Laser alignment of 1,2-cyclobutanedione at 50 GW/cm²

Treat 1,2-cyclobutanedione (SMILES O=C1CCC1=O) as a rigid rotor with polarizabilities 8.62, 8.79 and 5.57 Å³ along its principal axes of inertia a, b and c (B3LYP/def2-SVPD), in a linearly polarized, nonresonant laser. With no angular momentum about the polarization, a state is a function of the polarization's direction n = (x, y, z) in that frame. In GHz, with L = −i n×∇ on the unit sphere, rounded rotational constants, a coupling of 0.3163 per Å³·GW/cm² and an isotropic shift dropped,

H = 5.31 L_x² + 4.05 L_y² + 2.37 L_z² − 48.2x² − 50.9y².

Ignoring nuclear spin, bound the ground level E, the distance δ to the lowest level that is odd under n → −n, and the alignment ⟨y²⟩. All claims are about this model, not about experiment.

Bounds, including derived ones, are rounded outwards (lower ones down, upper ones up). Percentages come from the printed numbers.

Write X = x², Y = y² and Z = z², so that X + Y + Z = 1. Since ‖(iL_x − w·yz)ψ‖² ≥ 0, L_x² ≥ w(Z − Y) − w²YZ for any real w, and cyclically for the other axes. The choices w = (−2.22, 2.38, 0.214) give

5.31 L_x² ≥ −11.7882(Z − Y) − 26.169804YZ,
4.05 L_y² ≥ 9.639(X − Z) − 22.94082ZX,
2.37 L_z² ≥ 0.50718(Y − X) − 0.10853652XY,

so H ≥ U ≈ −39.068X − 38.605Y − 21.427Z − 26.17YZ − 22.941ZX − 0.109XY. A quadratic on a triangle is lowest at a corner, or at a stationary point of an edge or of the inside. The corners give −39.068, −38.605 and −21.427, and the stationary points −39.377 at (0, 0.828, 0.172) and −39.374 at (0.884, 0, 0.116). Hence E ≥ −39.38, where the potential alone gives −50.9.

The table shows what each square is worth, with the other w's optimized again. If the w's add to zero, U is the local energy of the exponential of a quadratic form, as in Barta's method. Slack is the distance to the best upper bound below, −38.3182495, relative to the zero-point energy 12.6.

choice | bound | slack
all three free | −39.38 | 8.4%
sum zero: (−2.31, 2.213, 0.097) | −39.51 | 9.5%
without 5.31 L_x² | −45.79 | 59%
without 4.05 L_y² | −43.93 | 45%
without 2.37 L_z² | −39.62 | 10%

From above, a constant has energy −99.1/3, so E ≤ −33.03, too high by 42% of the zero-point energy. To converge, keep the spherical harmonics of one parity up to degree J (Ritz's upper bound), and among the rest replace the potential by −50.9. That lowers H and leaves only degree J + 2 coupled, while higher degrees lie above 2.37(J + 4)(J + 5) − 50.9.

J (even, odd) | E | odd level | δ | time
0, 1 | [−44, −33] | [−35.9, −32.6] | [−3, 12] | 8 ms
2, 3 | [−38.38, −38.15] | [−34.585, −34.546] | [3.56, 3.84] | 10 ms
4, 5 | [−38.3185, −38.3170] | [−34.57755, −34.57739] | [3.7394, 3.7412] | 10 ms
6, 7 | [−38.3182524, −38.3182495] | [−34.57752886, −34.57752864] | [3.74072, 3.74073] | 20 ms

This passes the three squares at J = 2. Without the laser δ would be 6.42, so it is now 0.58 of that. E is concave in the coefficient 50.9 of −y², with slope −⟨y²⟩. It is at least −38.1087 at 50.4 and −38.5313 at 51.4, and at most −38.3182 midway. So (−38.1087 + 38.3182)/0.5 ≤ ⟨y²⟩ ≤ (−38.3182 + 38.5313)/0.5, and the b axis of 1,2-cyclobutanedione has 0.4190 ≤ ⟨y²⟩ ≤ 0.4262. The last Ritz state has means (0.418, 0.423, 0.16) for (X, Y, Z), uncertified.

Gaps and ratios use the printed bounds unless stated. Intermediate decimals and uncertified values are each rounded from full precision.